Anisotropic two-photon Rabi model: which of two sectors lies lower

A doublet (σz = ±1, σ₊ = σ₋† = |↑⟩⟨↓|) couples to an untruncated oscillator a. In units of a's quantum,
H = a†a + 0.1σz + 0.4(a²σ₊ + a†²σ₋) + 0.2(a†²σ₊ + a²σ₋).
E₁ is the lowest energy among the states that H connects to |0,↓⟩ (no quanta), and E₂ the same for |1,↑⟩. Enclose E₂ − E₁.

Bounds are rounded outwards (lower ones down, upper ones up), and pivots are rounded down. Gaps come from the printed numbers.

First sector. a²σ₊ annihilates |0,↓⟩, and a†²σ₊ and a†²σ₋ alternately generate |0,↓⟩, |2,↑⟩, |4,↓⟩, |6,↑⟩, |8,↓⟩, …. In this chain d(n) = ⟨n|H|n⟩ and β(n) = ⟨n−1|H|n⟩², counting sites from 0.
|4j,↓⟩: d(2j) = 4j − 0.1, β(2j) = 0.16(4j)(4j−1).
|4j+2,↑⟩: d(2j+1) = (4j+2) + 0.1 = 4j + 2.1, β(2j+1) = 0.04(4j+2)(4j+1).
Thus d = −0.1, 2.1, 3.9, 6.1, 7.9, 10.1, 11.9, 14.1, … and β = 0, 0.08, 1.92, 1.2, 8.96, 3.6, 21.12, 7.28, ….

Second sector. a²σ₋ annihilates |1,↑⟩, and a†²σ₋ and a†²σ₊ alternately generate |1,↑⟩, |3,↓⟩, |5,↑⟩, |7,↓⟩, |9,↑⟩, ….
|4j+1,↑⟩: d(2j) = (4j+1) + 0.1 = 4j + 1.1, β(2j) = 0.04(4j+1)(4j).
|4j+3,↓⟩: d(2j+1) = (4j+3) − 0.1 = 4j + 2.9, β(2j+1) = 0.16(4j+3)(4j+2).
Thus d = 1.1, 2.9, 5.1, 6.9, 9.1, 10.9, 13.1, 14.9, … and β = 0, 0.96, 0.8, 6.72, 2.88, 17.6, 6.24, 33.6, ….

In the first sector, ψ = (20, −3, 1) has Σψ² = 410 and Σdψ² = −40 + 18.9 + 3.9 = −17.2, and the links subtract 2(60√0.08 + 3√1.92) ≥ 42.25, so ⟨H⟩ ≤ (−17.2 − 42.25)/410 ≤ −0.145. For any weight q > 0, a link can lower the energy by at most qψ(n)² + (β/q)ψ(n−1)², by a completed square. So H ≥ diag R, with R(n) = d(n) − q(n) − β(n+1)/q(n+1) and q(0) = 0. In the second sector, q(2j) = 0.64(4j+1) and q(2j+1) = 0.64(4j+3) give, for n ≥ 1,
R(2j) = 4j + 1.1 − 0.64(4j+1) − 0.25(4j+2) = 0.44j − 0.04,
R(2j+1) = 4j + 2.9 − 0.64(4j+3) − 0.0625(4j+4) = 1.19j + 0.73.
Beyond site 3, R(n) ≥ R(4) = 0.84 ≥ x = 0.626, so there the pivots of H − x, eliminated inwards by p(n) = d(n) − x − β(n+1)/p(n+1), are at least q(n). From q(4) = 5.76, rounding down:
p(3): 6.274 − 2.88/5.76 → 5.774
p(2): 4.474 − 6.72/5.774 → 3.31
p(1): 2.274 − 0.8/3.31 → 2.032
p(0): 0.474 − 0.96/2.032 → 0.001
All are positive, so E₂ ≥ 0.626 > −0.145 ≥ E₁.

Conversely, for E₂, ψ = (50, −24, 6, −3) has Σψ² = 3121 and Σdψ² = 2750 + 1670.4 + 183.6 + 62.1 = 4666.1, and the links subtract 2(1200√0.96 + 144√0.8 + 18√6.72) ≥ 2702.4, so ⟨H⟩ ≤ (4666.1 − 2702.4)/3121 ≤ 0.63. For E₁, q(2j) = 0.64(4j) and q(2j+1) = 0.64(4j+2) give
R(2j) = 4j − 0.1 − 0.64(4j) − 0.0625(4j+1) = 1.19j − 0.1625,
R(2j+1) = 4j + 2.1 − 0.64(4j+2) − 0.25(4j+3) = 0.44j + 0.07.
Beyond site 3, R(n) ≥ R(5) = 0.95 ≥ x = −0.148, and from q(4) = 5.12:
p(3): 6.248 − 8.96/5.12 → 4.498
p(2): 4.048 − 1.2/4.498 → 3.781
p(1): 2.248 − 1.92/3.781 → 1.74
p(0): 0.048 − 0.08/1.74 → 0.002
Hence 0.771 ≤ E₂ − E₁ ≤ 0.63 + 0.148 = 0.778.

With more digits, and the two gaps' sum relative to the splitting of about 0.773:
last site kept | E₁ | E₂ | both gaps/splitting | decided | time
1 | [−0.154, −0.135] | [0.40, 0.67] | 0.37 | yes | 6 ms
2 | [−0.1462, −0.1451] | [0.622, 0.639] | 0.023 | yes | 6 ms
3 | [−0.14604, −0.14577] | [0.6273, 0.6286] | 0.0020 | yes | 5 ms
4 | [−0.145931, −0.145917] | [0.62735, 0.62773] | 5.1e-4 | yes | 7 ms
5 | [−0.1459285, −0.1459253] | [0.627479, 0.627503] | 3.5e-5 | yes | 7 ms
So 0.773404 ≤ E₂ − E₁ ≤ 0.773432 from the last row, against 1.2 without the coupling. The last row's upper states have ⟨a†a⟩ ≈ 0.0659 and ⟨σz⟩ ≈ −0.948, against ⟨a†a⟩ ≈ 1.44 and ⟨σz⟩ ≈ 0.623 (uncertified).

With the couplings scaled by λ:
λ | E₂ − E₁
0.25 | [1.16, 1.17]
0.5 | [1.08, 1.09]
0.75 | [0.946, 0.947]
1 | [0.773, 0.774]
1.25 | [0.566, 0.567]
1.5 | [0.315, 0.316]